The magnetization curve of the spin-3/2 XXZ bond-alternating chain

Each cell n ∈ ℤ has spins aₙ and bₙ of length 3/2 (ħ = 1), and

H = H₀ − h Sᶻ_total, with H₀ = Σₙ [aˣₙbˣₙ + aʸₙbʸₙ + 0.5 aᶻₙbᶻₙ + 0.75 (bˣₙaˣₙ₊₁ + bʸₙaʸₙ₊₁) + 0.375 bᶻₙaᶻₙ₊₁].

Bound M, the ground state's Sᶻ per cell, for h ≥ 0.

Bounds on energies, M and h are rounded outwards (lower ones down, upper ones up). Widths come from the printed bounds.

Let e(h) be the ground-state energy per cell. At h = 2.4, the translates of

K = aˣ₂bˣ₂ + aʸ₂bʸ₂ + 0.5 aᶻ₂bᶻ₂ + 0.375 (bˣ₁aˣ₂ + bʸ₁aʸ₂) + 0.375 (bˣ₂aˣ₃ + bʸ₂aʸ₃) + 0.1875 bᶻ₁aᶻ₂ + 0.1875 bᶻ₂aᶻ₃ − 2 aᶻ₂ − 0.4 aᶻ₃ − 0.5 bᶻ₁ − 1.9 bᶻ₂

add up to H. The lowest sectors of K begin at −6.163 for total Sᶻ = 1 (40 states), −6.435 for 2 (31), −6.5563 for 3 (20) and −6.488 for 4 (10). So e(2.4) ≥ −6.557.

Below, L ≤ e comes in the same way from clusters of up to six spins, with optimized weights. These are separate certificates, which are not printed, and L(2.4) = −6.468 improves on the bound from K. A matrix-product state with ⟨H₀⟩ ≤ ε and magnetization m (both rounded safely) gives e ≤ U = ε − hm, rounded up. Reversing all spins shows that M ≥ 0 for h > 0. A ground state at h is a trial state at h′, so (h′ − h)M ≤ U(h) − L(h′), and the best h′ on each side gives the last column. A cluster certificate proves M = 3 for h > 3.938.

h | ε | m | U | L | proved M
0 | −4.5062 | 0 | −4.5062 | −4.585 | within ±0.31
0.4 | −4.4557 | 0.2516 | −4.5563 | −4.63 | 0 to 0.56
0.8 | −4.3002 | 0.5103 | −4.7084 | −4.778 | 0.19 to 0.82
1.2 | −4.032 | 0.7782 | −4.9658 | −5.035 | 0.46 to 1.10
1.6 | −3.6436 | 1.0554 | −5.3322 | −5.403 | 0.74 to 1.37
2 | −3.1288 | 1.3413 | −5.8114 | −5.88 | 1.02 to 1.65
2.4 | −2.4823 | 1.635 | −6.4063 | −6.468 | 1.31 to 1.92
2.8 | −1.6976 | 1.9367 | −7.1203 | −7.173 | 1.63 to 2.20
3.2 | −0.765 | 2.2475 | −7.957 | −7.997 | 1.96 to 2.47
3.6 | 0.3409 | 2.5725 | −8.9201 | −8.945 | 2.30 to 2.78
4 | 1.96875 | 3 | −10.03125 | −10.03125 | 3

The trial magnetization rises at every step of this grid until it saturates.

At h = 2, the rows 1.6 and 2.4 give (−5.403 + 5.8114)/0.4 ≤ M ≤ (−5.8114 + 6.468)/0.4. That interval depends on the cluster (a run of sites in the order a₁, b₁, a₂, …) as follows. The row b₁…a₃ beats the −6.557 of K on the same cluster, because K has simple weights in place of the optimal ones.

best of up to three clusters of each length, by the sum of both L | L(1.6) | L(2.4) | M(2) | width, as a part of saturation | time
a₁b₁a₂ | −5.675 | −6.688 | 0.34 to 2.20 | 62% | 0.07 s
b₁…a₃ | −5.508 | −6.548 | 0.75 to 1.85 | 37% | 0.2 s
a₁…a₃ | −5.433 | −6.484 | 0.94 to 1.69 | 25% | 0.8 s
first table (up to 6 spins) | −5.403 | −6.468 | 1.02 to 1.65 | 21% | 1 s

The rounded table can't prove an exactly flat plateau, but it limits how wide one can be. A state of magnetization M has ⟨H₀⟩ ≥ L + hM for every row of the first table. To be a ground state it must lie at or below every trial energy, which is possible only between the fields listed here for chosen values of M.

M | ⟨H₀⟩ ≥ | lowest h | highest h
0 | −4.585 | 0 | (−4.4557 + 4.585)/0.2516 ≤ 0.52
1 | −3.803 | (−3.803 + 4.032)/(1 − 0.7782) ≥ 1.03 | (−3.1288 + 3.803)/(1.3413 − 1) ≤ 1.98
2 | −1.573 | (−1.573 + 2.4823)/(2 − 1.635) ≥ 2.49 | (−0.765 + 1.573)/(2.2475 − 2) ≤ 3.27